An electron in a disc with a harmonic potential: Temple and Lehmann bounds

In effective atomic units, H = −½∇² + 0.00125r² acts in the 2D continuum region r < 5, with ψ = 0 at r = 5. States go as e^(imφ). Enclose E, the second level with m = 1. Levels are counted within that sector.

Bounds, including intermediate ones, are rounded outwards (lower ones down, upper ones up). Gaps and percentages come from the printed numbers.

If E < ρ ≤ E₃, the third level, then (H − E)(H − ρ) ≥ 0. That gives Temple's E ≥ ⟨H⟩ − variance/(ρ − ⟨H⟩) whenever ⟨H⟩ < ρ. Since 0.00125r² ≥ 0, and the third level without it is at least 2.069, E₃ ≥ 2.069. Rounding down, take ρ = 2.

Put r = 5x and write the radial function as r f(x). On 0 < x < 1,
  Hf = [−16x f″ − 48f′ + 25x³ f]/(800x).
The measure is x³ dx, and f needs f(1) = 0. The first three basis functions are
  f₁ = 1 − x²,  Hf₁ = 4/25 + (1/32)x² − (1/32)x⁴
  f₂ = x² − x⁴,  Hf₂ = −4/25 + (12/25)x² + (1/32)x⁴ − (1/32)x⁶
  f₃ = x⁴ − x⁶,  Hf₃ = −(12/25)x² + (24/25)x⁴ + (1/32)x⁶ − (1/32)x⁸
i, j | ⟨fᵢ, fⱼ⟩ | ⟨fᵢ, Hfⱼ⟩ | ⟨Hfᵢ, Hfⱼ⟩
1, 1 | 1/24 | 133/9600 | 34943/5120000
1, 2 | 1/60 | 133/19200 | 59999/8960000
2, 2 | 1/120 | 307/56000 | 2118769/215040000
1, 3 | 1/120 | 697/168000 | 1421681/215040000
2, 3 | 1/210 | 5501/1344000 | 2553827/230400000
3, 3 | 1/336 | 7037/2016000 | ≈0.0136199278

The 2×2 secular equation 896000ε² − 1457600ε + 360829 = 0 has roots 0.30458 and 1.3223 (rounded up), so E ≤ 1.3223. Lehmann's vector, which maximizes the Temple bound, is near
  f = 2f₁ − f₂ = 2 − 3x² + x⁴,
  Hf = 12/25 − (167/400)x² − (3/32)x⁴ + (1/32)x⁶,
with ⟨H⟩ = 697/2275 ≈ 0.30637 and variance 0.001829. Subtracting 0.001829/1.694 ≈ 0.00108 gives E ≥ 0.30529.
The 3×3 secular equation ε³ − 4.84167ε² + 4.95555ε − 1.08717 ≈ 0 has roots 0.30402, 1.0153 and 3.5225 (rounded up), so E ≤ 1.0153. Lehmann's vector is near
  f = 4f₁ − 15f₂ + 9f₃ = 4 − 19x² + 24x⁴ − 9x⁶,
  Hf = 76/25 − (2279/200)x² + (6437/800)x⁴ + (3/4)x⁶ − (9/32)x⁸,
with ⟨H⟩ = 842/815 ≈ 1.0331 and variance 0.05608. Subtracting 0.05608/0.9669 ≈ 0.0580 gives E ≥ 0.9751.

More polynomials close the gap, which is given relative to Δ = E₃ − E ≈ 1.09:
functions | Ritz upper | Temple with Ritz's vector | Lehmann lower | gap/Δ | seconds
2 | 1.4 | −1.2 | 0.3 | 1.0 | 0.002
3 | 1.016 | 0.820 | 0.977 | 0.036 | 0.003
4 | 0.9955 | 0.9829 | 0.9943 | 0.0011 | 0.004
5 | 0.994806 | 0.994515 | 0.994770 | 3.3e-5 | 0.005
7 | 0.9947970122 | 0.9947969957 | 0.9947970091 | 2.8e-9 | 0.01

The lower bound that each floor gives, with three functions (the last is min Hψ/ψ for a polynomial with two nodes):
floor | ρ | Lehmann
potential's minimum | 2.069 | 0.9814
local energy | 2.08 | 0.9819
At ρ = 2, raising the lower bound from 0.977 to 0.9947970091 closes 46% of the 3-function gap.

Local-energy bounds on the lowest level at four values of m:
m | lower | upper
0 | 0.1224 | 0.1225
1 | 0.3040 | 0.3041
2 | 0.5402 | 0.5403
3 | 0.8286 | 0.8287
So E lies above the lowest levels of m = 0, 1, 2 and 3.